Seven quantum particles joined as a network of 10 bonds: bounds from springs

Seven distinguishable particles of mass 1 move in the two-dimensional continuum at zero total momentum. They are bonded along 12, 13, 16, 17, 23, 25, 26, 34, 37, 45, and H = Σpᵢ²/2mᵢ + Σ_bonds v(r), with ħ = 1. Bound the ground-state energy E for v = −1/√r and v = r.

Bounds are rounded outwards (lower ones down, upper ones up), and the constants in their formulas in the safe direction. Percentages come from the printed numbers.

If the kinetic energy is at least Σap², with each p conjugate to its bond, then E is at least the sum of the lowest levels e(a) of ap² + v. The naive split divides each particle's 1/2m equally among its bonds. Any springs kr²/2 on the bonds give a split that wastes nothing: if their ground state has ⟨r²⟩ = D on a bond, then a = kD²/2 and p = Σₗ⟨rₗ·r⟩pₗ/⟨r²⟩ (optimized Hall–Post). In the tables D, a and e are rounded down in turn, and sums count each bond of a row. For k = 1 the normal modes' z = ω² solve (z³ − 10z² + 29z − 21)(z³ − 10z² + 29z − 25) = 0, and are 1.09, 1.62, 2.73, 3.71, 5.20, 5.65, so Σω = ΣD ≈ 10.55.
bonds | naive a | D | a
12, 13 | 1/8 + 1/8 = 1/4 | 0.92833 | 0.43089
16, 17 | 1/8 + 1/4 = 3/8 | 1.07384 | 0.57656
23 | 1/8 + 1/8 = 1/4 | 0.94929 | 0.45057
25, 34 | 1/8 + 1/4 = 3/8 | 1.13211 | 0.64083
26, 37 | 1/8 + 1/4 = 3/8 | 1.07210 | 0.57469
45 | 1/4 + 1/4 = 1/2 | 1.19017 | 0.70825

For v = −1/√r, scaling gives e(a) ≥ −0.645655/a^(1/3). The best springs obey k ∝ 1/D^(5/4), solved by iteration (0.06 s) and rounded.
bond | naive e | e at k = 1 | tuned k | D | a | e
12 (×2) | −1.0250 | −0.8549 | 1 | 0.9742 | 0.4745 | −0.8278
16 (×2) | −0.8954 | −0.7758 | 0.77 | 1.2000 | 0.5544 | −0.7860
23 | −1.0250 | −0.8422 | 0.96 | 1.0080 | 0.4877 | −0.8203
25 (×2) | −0.8954 | −0.7489 | 0.64 | 1.3946 | 0.6223 | −0.7563
26 (×2) | −0.8954 | −0.7766 | 0.77 | 1.2019 | 0.5561 | −0.7852
45 | −0.8135 | −0.7244 | 0.56 | 1.5460 | 0.6692 | −0.7382
Summing over bonds gives E ≥ −9.2609 (naive), −7.8790 (k = 1) and −7.8691 (tuned k). Parabolas α + 0.172 kr²/2 that touch v lie above it, so envelope theory gives Σα + Σω ≤ −9.6007 + 9.2663 × √0.172, and E ≤ −5.7576. A Gaussian with variances sD has ⟨H⟩ ≤ 2.3166/s − 9.8606/s^(1/4), so E ≤ −7.5502 at s = 0.92. Write it as exp(−ρ²/4s). Any function of this hyperradius ρ sees at most −0.77220∇² − 17.860/√ρ in 12 dimensions, the operator that reproduces those terms, so E ≤ −7.6113.
Thus −7.8691 ≤ E ≤ −7.6113. Relative to the best upper bound, the three splits fall short by 22%, 3.5% and 3.4%, and the envelope misses by 24%. Tuning the springs closes 4% of the gap left at k = 1.

For v = r, scaling gives e(a) ≥ 1.73721 a^(1/3). The best springs obey k ∝ 1/√D, solved by iteration (0.06 s) and rounded.
bond | naive e | e at k = 1 | tuned k | D | a | e
12 (×2) | 1.094 | 1.31212 | 1 | 0.94281 | 0.44444 | 1.32573
16 (×2) | 1.252 | 1.44588 | 0.92 | 1.11259 | 0.56941 | 1.43988
23 | 1.094 | 1.33180 | 0.99 | 0.96634 | 0.46223 | 1.34319
25 (×2) | 1.252 | 1.49772 | 0.89 | 1.19550 | 0.63600 | 1.49395
26 (×2) | 1.252 | 1.44432 | 0.92 | 1.11153 | 0.56832 | 1.43896
45 | 1.378 | 1.54851 | 0.86 | 1.27437 | 0.69832 | 1.54124
Summing over bonds gives E ≥ 12.172 (naive), 14.28039 (k = 1) and 14.28147 (tuned k). Parabolas α + 1.04 kr²/2 that touch v lie above it, so envelope theory gives Σα + Σω ≤ 5.177 + 10.159 × √1.04, and E ≤ 15.538. A Gaussian with variances sD has ⟨H⟩ ≤ 2.53967/s + 13.1083 √s, so E ≤ 14.335 at s = 0.532. Functions of its hyperradius see at most −0.846557∇² + 3.86361 ρ in 12 dimensions, so E ≤ 14.322.
Thus 14.28147 ≤ E ≤ 14.322. Relative to the best upper bound, the three splits fall short by 15%, 0.29% and 0.28%, and the envelope misses by 8.5%. Tuning the springs closes 3% of the gap left at k = 1.